Replacing the long-range repulsion in a 12-dot piece of the triangular lattice by a short-range lower bound

The dots, with one orbital each, lie on a triangular grid:

 1   2   3
   4   5       6
 7   8   9  10  11
              12

The 19 nearest-neighbour bonds are 1–2–3, 4–5, 7–8–9–10–11–12, 1–4, 2–4, 2–5, 3–5, 4–7, 4–8, 5–8, 5–9, 6–10, 6–11 and 10–12. The Hamiltonian is H = −t Σ hᵢⱼ + U Σ nᵢ↑nᵢ↓ + Σ Vᵢⱼnᵢnⱼ, where hᵢⱼ = Σσ (c†ᵢσ cⱼσ + h.c.) hops along a bond. Here t = 1 and U = 20, so energies are in units of t. The last sum has each pair of dots once. At r spacings apart, Vᵢⱼ is 8/r rounded to 0.01.

E₀ is the lowest energy of this finite extended Hubbard model with three electrons. How much of the repulsion can a short-range model keep, while staying below it as an operator?

Bounds are rounded outwards (lower ones down, upper ones up), and the uniform repulsion W is rounded down. Errors come from the printed numbers.

Up to one-body terms the repulsion is ½Σᵢⱼ Vᵢⱼnᵢnⱼ, with Vᵢᵢ = U. Some of its rows are:
dot 1: 20.00, 8.00, 4.00, 8.00, 4.62, 2.22, 4.62, 4.00, 3.02, 2.31, 1.84, 1.84
dot 2: 8.00, 20.00, 8.00, 8.00, 8.00, 3.02, 4.00, 4.62, 4.00, 3.02, 2.31, 2.22
dot 3: 4.00, 8.00, 20.00, 4.62, 8.00, 4.62, 3.02, 4.00, 4.62, 4.00, 3.02, 2.67
dot 4: 8.00, 8.00, 4.62, 20.00, 8.00, 2.67, 8.00, 8.00, 4.62, 3.02, 2.22, 2.31
dot 5: 4.62, 8.00, 8.00, 8.00, 20.00, 4.00, 4.62, 8.00, 8.00, 4.62, 3.02, 3.02
dot 6: 2.22, 3.02, 4.62, 2.67, 4.00, 20.00, 2.22, 3.02, 4.62, 8.00, 8.00, 4.62

Put xᵢ = nᵢ − ρᵢ, with ρ = (0.3, 0.34, 0.2, 0.22, 0.19, 0.12, 0.38, 0.29, 0.08, 0.17, 0.44, 0.27) rounded from the density of H's numerical ground state, so that Σxᵢ = 0; all eigenvalues below are on such neutral vectors. If V − W is positive semidefinite on them, dropping ½x·(V − W)x can only lower the energy. This is Onsager's argument, and it leaves the repulsion W and a one-body potential. The simpler model's ground state, tried in the full H, also gives an upper bound. A uniform on-site W can be as large as V's least eigenvalue, 8.992, whose charge pattern is (0.21, −0.03, −0.15, −0.47, 0.47, −0.10, 0.10, 0.22, −0.50, 0.40, −0.05, −0.10). With W = 8.99, the dropped term's mean in H's numerical ground state is spread over V's eigenvectors as follows.

eigenvalue v | ⟨x²⟩ along it | ½(v − 8.99)⟨x²⟩
8.992 | 0.1778 | 0.0002
9.593 | 0.2276 | 0.069
10.030 | 0.2933 | 0.153
10.434 | 0.2876 | 0.208
11.042 | 0.2556 | 0.262
12.386 | 0.2456 | 0.417
14.452 | 0.2207 | 0.603
15.501 | 0.1898 | 0.618
19.777 | 0.1324 | 0.714
21.689 | 0.0954 | 0.606
34.099 | 0.0136 | 0.171

A small semidefinite program then chooses, for each of three ranges, a W that is positive semidefinite on neutral vectors and makes that mean nearly least, and V − W ⪰ 0 is checked exactly after rounding. The longest-ranged W is not shown. The table has each entry where some W isn't 0.

dot or pair | V | W on-site | W up to one bond
1 | 20.00 | 11.77 | 14.44
2 | 20.00 | 9.43 | 14.67
3 | 20.00 | 10.11 | 13.85
4 | 20.00 | 8.73 | 14.01
5 | 20.00 | 8.48 | 13.27
6 | 20.00 | 7.26 | 13.58
7 | 20.00 | 11.23 | 15.08
8 | 20.00 | 9.61 | 14.46
9 | 20.00 | 6.57 | 12.36
10 | 20.00 | 10.01 | 13.63
11 | 20.00 | 11.60 | 16.00
12 | 20.00 | 10.20 | 15.28
1–2 | 8.00 | 0 | 3.19
1–4 | 8.00 | 0 | 2.60
2–3 | 8.00 | 0 | 3.09
2–4 | 8.00 | 0 | 2.66
2–5 | 8.00 | 0 | 2.68
3–5 | 8.00 | 0 | 2.53
4–5 | 8.00 | 0 | 2.30
4–7 | 8.00 | 0 | 2.93
4–8 | 8.00 | 0 | 2.80
5–8 | 8.00 | 0 | 2.26
5–9 | 8.00 | 0 | 2.05
6–10 | 8.00 | 0 | 2.37
6–11 | 8.00 | 0 | 3.17
7–8 | 8.00 | 0 | 3.54
8–9 | 8.00 | 0 | 2.33
9–10 | 8.00 | 0 | 2.23
10–11 | 8.00 | 0 | 3.26
10–12 | 8.00 | 0 | 2.91
11–12 | 8.00 | 0 | 3.82

Each interacting model's energy is certified by Cholesky factorization in every spin sector, in about 0.04 s. The best determinant found gives 2.852, which is 0.449 above the last row's upper bound. Errors are measured from that bound, as shares of this correlation energy.

W | largest eigenvalue of V − W | dropped term's mean in H's state | Σ⟨nᵢ↑nᵢ↓⟩ in the simpler model | E₀ ≥ | E₀ ≤ | lower bound's error
none (Hartree) | 34.10 | 13.436 | 0.42 | −15.309 | 14.720 | 3945%
uniform on-site | 25.11 | 3.821 | 0.04 | −2.828 | 5.877 | 1165%
on-site | 24.25 | 2.785 | 0.04 | −2.310 | 6.918 | 1050%
up to one bond | 11.45 | 0.710 | 0.01 | 1.622 | 2.503 | 174%
up to two bonds | 2.48 | 0.261 | 0.01 | 2.125 | 2.423 | 62%
all of V | 0.00 | 0.000 | 0.01 | 2.402 | 2.403 | –

A lower bound loses the dropped mean plus whatever the simpler model gains by relaxing: in the row “on-site”, 2.785 + 1.928 = 4.713. Cutting V off in the fluctuations x, while keeping the one-body potential, isn't safe. Taking U alone or U and the bonds' Vᵢⱼ as W leaves least eigenvalues of −11.01 and −11.84 in V − W, and gives energies of about 9.539 and 2.725, both above E₀.